Ising model on the simple cubic lattice, with J₁, J₂, J₄, J₅ and h

The infinite simple cubic lattice consists of the integer points (x, y, z), with metric R² = x² + y² + z². Each site has a spin σ = ±1, and H = Σ J σᵢσⱼ − Σ h σᵢ, counting each pair once, with couplings labelled by symmetry class.

class | R² | example | pairs per site
1 | 1 | (0,0,0) to (1,0,0) | 3
2 | 2 | (0,0,0) to (1,1,0) | 6
4 | 4 | (0,0,0) to (2,0,0) | 3
5 | 5 | (0,0,0) to (2,1,0) | 12

Bound the ground-state energy per site, E₀, for (J₁, J₂, J₄, J₅, h) = (10, −4, 2, −3, 10), (−6, 2, 1, 1, 23), (6, 1, 2, 3, 116) and (20, 11, 10, 2, 3).

With spatial averages M = ⟨σ⟩ and C = ⟨σᵢσⱼ⟩, the energy per site is E = 3J₁C₁ + 6J₂C₂ + 3J₄C₄ + 12J₅C₅ − hM. An inequality that holds in every state of a small cluster can be averaged over all the cluster's symmetry images. That makes it a linear constraint on these moments in any configuration, periodic or not. Below, a, b, c, … are the values on a cluster's sites, in order, and brackets give the classes of their pairs. Each step adds a constraint that the last optimum violates, and minimizes E again. The steps were picked from a wider search, with the final certificate known.

For (10, −4, 2, −3, 10), E = −10M + 30C₁ − 24C₂ + 6C₄ − 36C₅. Term by term, E ≥ −106 at the moments (M, C₁, C₂, C₄, C₅) = (1, −1, 1, −1, 1).
On the pair a (0,0,0), b (2,0,0) [in class 4], L₁ = ⟨(1−a)(1−b)⟩ = 1 − 2M + C₄ ≥ 0. It was −2 at the last optimum; now linear programming gives E ≥ −96 at (0, −1, 1, −1, 1).
On the triangle a (0,0,0), b (1,0,0), c (2,1,0) [ab in class 1; bc in 2; ac in 5], ⟨(a+b−c)²⟩ = 3 + 2C₁ − 2C₂ − 2C₅ ≥ 1, as the sum is odd, so L₂ = 1 + C₁ − C₂ − C₅ ≥ 0. It was −2; now E ≥ −48 at (0, −1, −1, −1, 1).
On (0,0,0), (2,1,0), (1,2,0) [bc in 2; ab, ac in 5], (b+c−a)² ≥ 1 gives L₃ = 1 + C₂ − 2C₅ ≥ 0. It was −2; now E ≥ −40 at (0, −1, −1/3, −1, 1/3).
On (0,0,0), (1,0,0), (2,0,0) [ab, bc in 1; ac in 4], (a+b+c)² ≥ 1 gives L₄ = 1 + 2C₁ + C₄ ≥ 0. It was −2; now E ≥ −38 at (1, −1, −1/3, 1, 1/3).
On (0,0,0), (1,0,0) [in class 1], L₅ = ⟨(1−a)(1−b)⟩ = 1 − 2M + C₁ ≥ 0. It was −2, but (1/3, −1/3, 1/9, −1/3, 5/9) still reaches −38.
On (0,0,0), (2,0,0), (1,2,0) [ab in 4; ac, bc in 5], (a+b−c)² ≥ 1 gives L₆ = 1 + C₄ − 2C₅ ≥ 0. It was −4/9; now E ≥ −71/2 at (1/4, −1/2, 0, 0, 1/2).
On a (−1,−1,0), b (0,0,0), c (1,0,0), d (0,1,0) [bc, bd in 1; ab, cd in 2; ac, ad in 5], ⟨(b+c+d−a−1)²⟩ = 5 − 4M + 4C₁ − 4C₅ ≥ 1, so L₇ = 1 − M + C₁ − C₅ ≥ 0. It was −1/4; now E ≥ −106/3 at (1/3, −1/3, 1/3, −1/3, 1/3).
The certificate is E + 106/3 = 24L₂ + (1/3)L₄ + (14/3)L₅ + (17/3)L₆ + (2/3)L₇, in which no term is negative. From above, a search of periodic cells suggests σ = −1 only where x + y − z ≡ 0 mod 3 (3-site cell). Per cell 6 of 9, 6 of 18, 6 of 9 and 12 of 36 pairs are antiparallel, which matches the optimum, so E₀ = −106/3.
Relative to the ordering energy (a uniformly random configuration’s energy minus this one’s), 106/3, the gap went 200%, 172%, 36%, 13%, 7.5%, 7.5%, 0.47%, 0, and dropping one constraint reopens it to 109% (L₂), 1.9% (L₄), 7.5% (L₆) or 0.47% (L₇). Dropping just L₅ costs nothing. For general couplings the multipliers are −6J₂ on L₂, (6J₁ + 6J₂ + 6J₄ + 12J₅ − h)/6 on L₄, (6J₄ + 12J₅ + 2h − 3J₁ − 12J₂)/3 on L₅, (12J₄ + h − 6J₁ − 6J₂ − 12J₅)/6 on L₆ and (6J₁ + 24J₂ − 12J₄ − 24J₅ − h)/3 on L₇. Varying J₂ alone, the proof holds for −49/12 ≤ J₂ ≤ −17/6.

For (−6, 2, 1, 1, 23), E = −23M − 18C₁ + 12C₂ + 3C₄ + 12C₅. With L₁ to L₇, E ≥ −62 at (1, 1, −1, 1, −1).
On (0,0,0), (2,1,0) [in class 5], L₈ = ⟨(1−a)(1−b)⟩ = 1 − 2M + C₅ ≥ 0. It was −2; now E ≥ −45 at (0, 1, −1, −1, −1).
On a (−1,0,0), b (0,0,0), c (1,0,0), d (0,1,0) [ab, bc, bd in 1; ad, cd in 2; ac in 4], ⟨(a−b+c+d−1)²⟩ = 5 − 4M − 6C₁ + 4C₂ + 2C₄ ≥ 1, so L₉ = 2 − 2M − 3C₁ + 2C₂ + C₄ ≥ 0. It was −4; now E ≥ −27 at (0, 1, 0, 1, −1).
On a (−1,0,0), b (0,0,0), c (1,0,0), d (0,2,0), e (0,0,1) [ab, bc, be in 1; ae, ce in 2; ac, bd in 4; ad, cd, de in 5], ⟨(a−b+c+d+e−2)²⟩ = 9 − 12M − 6C₁ + 4C₂ + 6C₅ ≥ 1, so L₁₀ = 4 − 6M − 3C₁ + 2C₂ + 3C₅ ≥ 0. It was −2; now E ≥ −43/2 at (−1/2, 1, −1/2, 1, −1).
On the centred square a (0,−1,0), b (−1,0,0), c (0,0,0), d (1,0,0), e (0,1,0) [ac, bc, cd, ce in 1; ab, ad, be, de in 2; ae, bd in 4], ⟨(a+b−2c+d+e−1)²⟩ = 9 − 4M − 16C₁ + 8C₂ + 4C₄ ≥ 1, so L₁₁ = 2 − M − 4C₁ + 2C₂ + C₄ ≥ 0. It was −3/2; now E ≥ −190/9 at (−1/9, −1/9, −1, −5/9, −1).
On a (0,−1,0), b (−1,0,0), c (0,0,0), d (1,0,0), e (0,1,0), f (0,0,2) [ac, bc, cd, ce in 1; ab, ad, be, de in 2; ae, bd, cf in 4; af, bf, df, ef in 5], ⟨(a+b−c+d+e+2f−2)²⟩ = 13 − 20M − 8C₁ + 8C₂ + 16C₅ ≥ 1, so L₁₂ = 3 − 5M − 2C₁ + 2C₂ + 4C₅ ≥ 0. It was −20/9; now E ≥ −35/2 at (1/2, 1/2, 1/4, 0, 0).
The certificate is E + 35/2 = (5/12)L₁ + (5/6)L₉ + (5/3)L₁₀ + (7/4)L₁₁ + (7/4)L₁₂. Take σ = −1 only at (0,0,0), (3,0,0), (0,3,0), (1,1,1), (2,1,1), (1,2,1), (1,1,2), (0,0,3), with periods (2,2,2), (2,−2,2), (−2,2,2) (32-site cell). Per cell 24 of 96, 72 of 192, 48 of 96 and 192 of 384 pairs are antiparallel, which matches the optimum, so E₀ = −35/2.
Relative to the ordering energy, 35/2, the gap went 254%, 157%, 54%, 23%, 21%, 0, and dropping one constraint reopens it to 1.9% (L₉), 4.8% (L₁₀), 6.7% (L₁₁) or 21% (L₁₂). Dropping just L₁ costs nothing. As M = 1/2 − (1/12)L₁ − (1/6)L₉ − (1/3)L₁₀ + (1/4)L₁₁ + (1/4)L₁₂, any configuration within ε of E₀ has 1/2 − (1/5)ε ≤ M ≤ 1/2 + (1/7)ε.

For (6, 1, 2, 3, 116), E = −116M + 18C₁ + 6C₂ + 6C₄ + 36C₅. With L₁ to L₁₂, E ≥ −182/3 at (1/3, −1/3, −1/3, −1/3, −1/3).
On the square a (0,0,0), b (1,0,0), c (0,1,0), d (1,1,0) [ab, ac, bd, cd in 1; ad, bc in 2], ⟨(a+b+c+d−1)²⟩ = 5 − 8M + 8C₁ + 4C₂ ≥ 1, so L₁₃ = 1 − 2M + 2C₁ + C₂ ≥ 0. It was −2/3; now E ≥ −294/5 at (3/5, 1/5, −1/5, 1/5, 1/5).
On (0,0,0), (1,1,0) [in class 2], L₁₄ = ⟨(1−a)(1−b)⟩ = 1 − 2M + C₂ ≥ 0. It was −2/5; now E ≥ −58 at (1/2, 0, 0, 0, 0).
On a (0,0,0), b (1,0,0), c (2,0,0), d (0,1,0), e (1,1,0), f (2,1,0), g (1,2,0) [ab, ad, bc, be, cf, de, ef, eg in 1; ae, bd, bf, ce, dg, fg in 2; ac, bg, df in 4; af, ag, cd, cg in 5], ⟨(a+b+c+d+e+f+g−4)²⟩ = 23 − 56M + 16C₁ + 12C₂ + 6C₄ + 8C₅ ≥ 1, so L₁₅ = 11 − 28M + 8C₁ + 6C₂ + 3C₄ + 4C₅ ≥ 0. It was −3; now E ≥ −166/3 at (1/3, −1/3, 5/9, −1/3, −1/3).
On (0,0,0), (2,0,0), (1,1,0) [ac, bc in 2; ab in 4], (a+b−c)² ≥ 1 gives L₁₆ = 1 − 2C₂ + C₄ ≥ 0. It was −4/9; now E ≥ −55 at (1/2, 0, 1/2, 0, 0).
The certificate is E + 55 = (3/2)L₁ + 8L₅ + 31L₈ + (5/4)L₁₅ + (3/4)L₁₆. Take σ = −1 only where x + y − z ≡ 0 mod 4 (4-site cell). Per cell 6 of 12, 6 of 24, 6 of 12 and 24 of 48 pairs are antiparallel, which matches the optimum, so E₀ = −55.
Relative to the ordering energy, 55, the gap went 10%, 6.9%, 5.5%, 0.61%, 0, and dropping one constraint reopens it to 1.1% (L₁), 3.6% (L₅), 25% (L₈), 5.5% (L₁₅) or 0.61% (L₁₆). The simpler choice of σ = +1 everywhere has moments (1, 1, 1, 1, 1), so the certificate's nonzero term is L₁₅ = 4, and it lies (5/4)·4 = 5 above the lower bound.

For (20, 11, 10, 2, 3), E = −3M + 60C₁ + 66C₂ + 30C₄ + 24C₅. With L₁ to L₁₆, E ≥ −831/7 at (−3/7, −3/7, −1, −1/7, −1).
On (1,0,0), (0,1,0), (0,0,1) [all pairs in class 2], (a+b+c)² ≥ 1 gives L₁₇ = 1 + 3C₂ ≥ 0. It was −2; now E ≥ −529/7 at (−1/7, −10/21, −1/3, −1/21, −1).
On the sites of L₃, (a+b+c)² ≥ 1 gives L₁₈ = 1 + C₂ + 2C₅ ≥ 0. It was −4/3; now E ≥ −907/15 at (7/45, −7/45, −1/3, −31/45, −1/3).
On the sites of L₁₁, ⟨(a+b+c+d+e)²⟩ = 5 + 8C₁ + 8C₂ + 4C₄ ≥ 1, so L₁₉ = 1 + 2C₁ + 2C₂ + C₄ ≥ 0. It was −2/3; now E ≥ −213/5 at (1/5, −1/5, 0, −3/5, −1/2).
On the sites of L₁₅, ⟨(a+b+c+d+e+f+g)²⟩ = 7 + 16C₁ + 12C₂ + 6C₄ + 8C₅ ≥ 1, so L₂₀ = 3 + 8C₁ + 6C₂ + 3C₄ + 4C₅ ≥ 0. It was −12/5; now E ≥ −239/7 at (1/7, 1/7, −1/3, −13/21, −1/14).
On a (0,−1,0), b (−1,0,0), c (1,0,0), d (0,1,0), e (0,0,1) [ab, ac, ae, bd, be, cd, ce, de in 2; ad, bc in 4], ⟨(a+b+c+d+e)²⟩ = 5 + 16C₂ + 4C₄ ≥ 1, so L₂₁ = 1 + 4C₂ + C₄ ≥ 0. It was −20/21; now E ≥ −30 at (2/7, −1/7, −1/7, −3/7, 1/14).
The certificate is E + 30 = (3/2)L₁ + 6L₁₉ + 6L₂₀ + (9/2)L₂₁. Take σ = −1 only where x + y − z ≡ 0, 1 mod 4 (4-site cell). Per cell 6 of 12, 12 of 24, 12 of 12 and 24 of 48 pairs are antiparallel, and the moments are (0, 0, 0, −1, 0), so E₀ = −30.
Relative to the ordering energy, 30, the gap went 296%, 152%, 102%, 42%, 14%, 0, and dropping one constraint reopens it to 2.9% (L₁), 3.5% (L₁₉), 42% (L₂₀) or 14% (L₂₁). The simpler choice of σ = −1 only where y + z ≡ 0 mod 2 (2-site cell) has moments (0, −1/3, −1/3, 1, −1/3), so the certificate's nonzero terms are L₁ = 2, L₁₉ = 2/3 and L₂₁ = 2/3, and it lies (3/2)·2 + 6·(2/3) + (9/2)·(2/3) = 10 above the lower bound.

The searches whose results were kept took 2 s.